A strict-correlation bound on the ground state of five electrons hopping on 12 sites of a diamond lattice

A finite lattice model has five spin-polarized electrons, at most one per site. With coordinates in units of 1/√3, the sites are A (1,2,0), B (3,4,0), C (0,1,1), D (4,1,1), E (2,3,1), F (4,5,1), G (1,0,2), H (3,2,2), J (1,4,2), K (2,1,3), L (0,3,3), M (2,5,3). The Coulomb pair energy 36/r is rounded to w = 36, 22, 19, 16, 14, 13, 12, 11, 11 at squared distances r² = 1, 8/3, 11/3, 16/3, 19/3, 8, 9, 32/3, 35/3. A trap 11r² around E gives the rounded site energies v = A 11, B 11, C 29, D 29, E 0, F 29, G 40, H 11, J 11, K 29, L 29, M 29. With n_i counting the particles on site i, the Hamiltonian is Ĥ = T + Σ v_i n_i + W, where W is the total repulsion and T hops with amplitude −t = −10 along the bonds AC, AE, BE, BF, CG, DH, EH, EJ, GK, HK, JL, JM. E₀ is its lowest eigenvalue.

Bounds are rounded outwards (lower ones down, upper ones up). Gaps come from the printed numbers.

The pair energies are
   B  C  D  E  F  G  H  J  K  L  M
A 22 36 19 36 14 22 22 22 19 19 14
B    14 19 36 36 13 22 22 14 14 19
C       16 22 11 36 19 19 22 22 13
D          22 16 19 36 14 22 13 13
E             22 19 36 36 22 22 22
F                11 19 19 13 13 22
G                   22 16 36 19 12
H                      22 36 19 19
J                         19 36 36
K                            22 16
L                               22

Upper bounds. Without hopping, a best configuration (list of occupied sites) is ABDJK, with repulsion 22 + 19 + 22 + 19 + 19 + 22 + 14 + 14 + 22 + 19 = 192 and site energy 91, so E₀ ≤ 283. A trial vector from diagonalizing 792 states gives E₀ ≤ 230.46, with ⟨n⟩ = A 0.71, B 0.58, C 0.31, D 0.44, E 0.26, F 0.41, G 0.44, H 0.46, J 0.57, K 0.41, L 0.14, M 0.27. Gaps are relative to the 52.54 that hopping gains.

Lower bounds. For any potential u, Ĥ = (T + Σ (v_i + u_i) n_i) + (W − Σ u_i n_i). The first part describes free fermions, and is at least the sum of its lowest filled levels, which are rounded down here. The second is classical, and is at least its minimum over the 792 configurations.
1. Take u = 0. The filled levels sum to −16.58 + 3.02 + 4.76 + 6.24 + 16.86 = 14.30. The classical minimum is 160, at DFGLM. So E₀ ≥ 174.30 (gap 107%).
2. Take u = −v, which leaves bare hopping. The filled levels sum to −24.16 − 16.41 − 12.54 − 11.91 − 6.98 = −72.00. The classical minimum is 192 + 91 = 283, at ABDJK (tied with ABDLM and ABHLM). So E₀ ≥ 211.00 (gap 37%).
3. Take the mean field of the trial occupations, Σ_{j≠i} w_ij ⟨n_j⟩, rounded and shifted: u = (10, 10, 18, 5, 51, 0, 8, 28, 13, 16, 14, 6). The filled levels sum to 9.00 + 14.73 + 16.40 + 23.00 + 33.58 = 96.71. The classical minimum is 179 − 88 = 91, at CDEFL. So E₀ ≥ 187.71 (gap 81%).
4. Maximize over u, which is Kohn–Sham theory with the strictly correlated functional, and round: u = (19, 17, 8, 3, 40, 1, 0, 26, 19, 10, 3, 1). The filled levels sum to 10.13 + 17.21 + 18.97 + 22.08 + 28.12 = 96.51. The classical minimum is 192 − 68 = 124, at ABDJK (tied with ABGHJ, ABGHM, AFGHJ, BCDJK, BCEKM and CDEFL). So E₀ ≥ 220.51 (gap 19%).

Before u is rounded, mixtures of the free ground states and of the classical minima share one density, A 0.63, B 0.56, C 0.37, D 0.39, E 0.34, F 0.44, G 0.45, H 0.45, J 0.52, K 0.37, L 0.18, M 0.29 (uncertified; rounding makes them total 4.99). The determinant of the filled levels is itself a trial state, with energy at most 232.4. The gap of 9.95 has two sources: the trial vector lies 1.56 above step 4's sum of levels and 8.39 above its classical minimum. Eight of the vector's likeliest configurations are
configuration | repulsion W | Σu | W − Σu above its minimum | probability
ABGHJ | 205 | 81 | 0 | 0.056
ABDJK | 192 | 68 | 0 | 0.050
ABDGJ | 188 | 58 | 6 | 0.042
AFGHJ | 189 | 65 | 0 | 0.039
ABHJK | 220 | 91 | 5 | 0.030
ADFJK | 177 | 52 | 1 | 0.030
ABGHM | 187 | 63 | 0 | 0.029
ADFGJ | 172 | 42 | 6 | 0.028

Changing the hopping, with u optimized anew and each gap relative to that hopping's gain:
t | E₀ ≥, with u = 0 | E₀ ≥, best u | E₀ ≤ | gap
1 | 203.6 | 279.17 | 281.39 | 138%
2 | 202.6 | 273.99 | 278.51 | 101%
8 | 184.4 | 234.59 | 243.90 | 24%
10 | 174.3 | 220.51 | 230.46 | 19%
20 | 110.2 | 149.59 | 160.64 | 9.0%
80 | −316.0 | −280.99 | −269.16 | 2.1%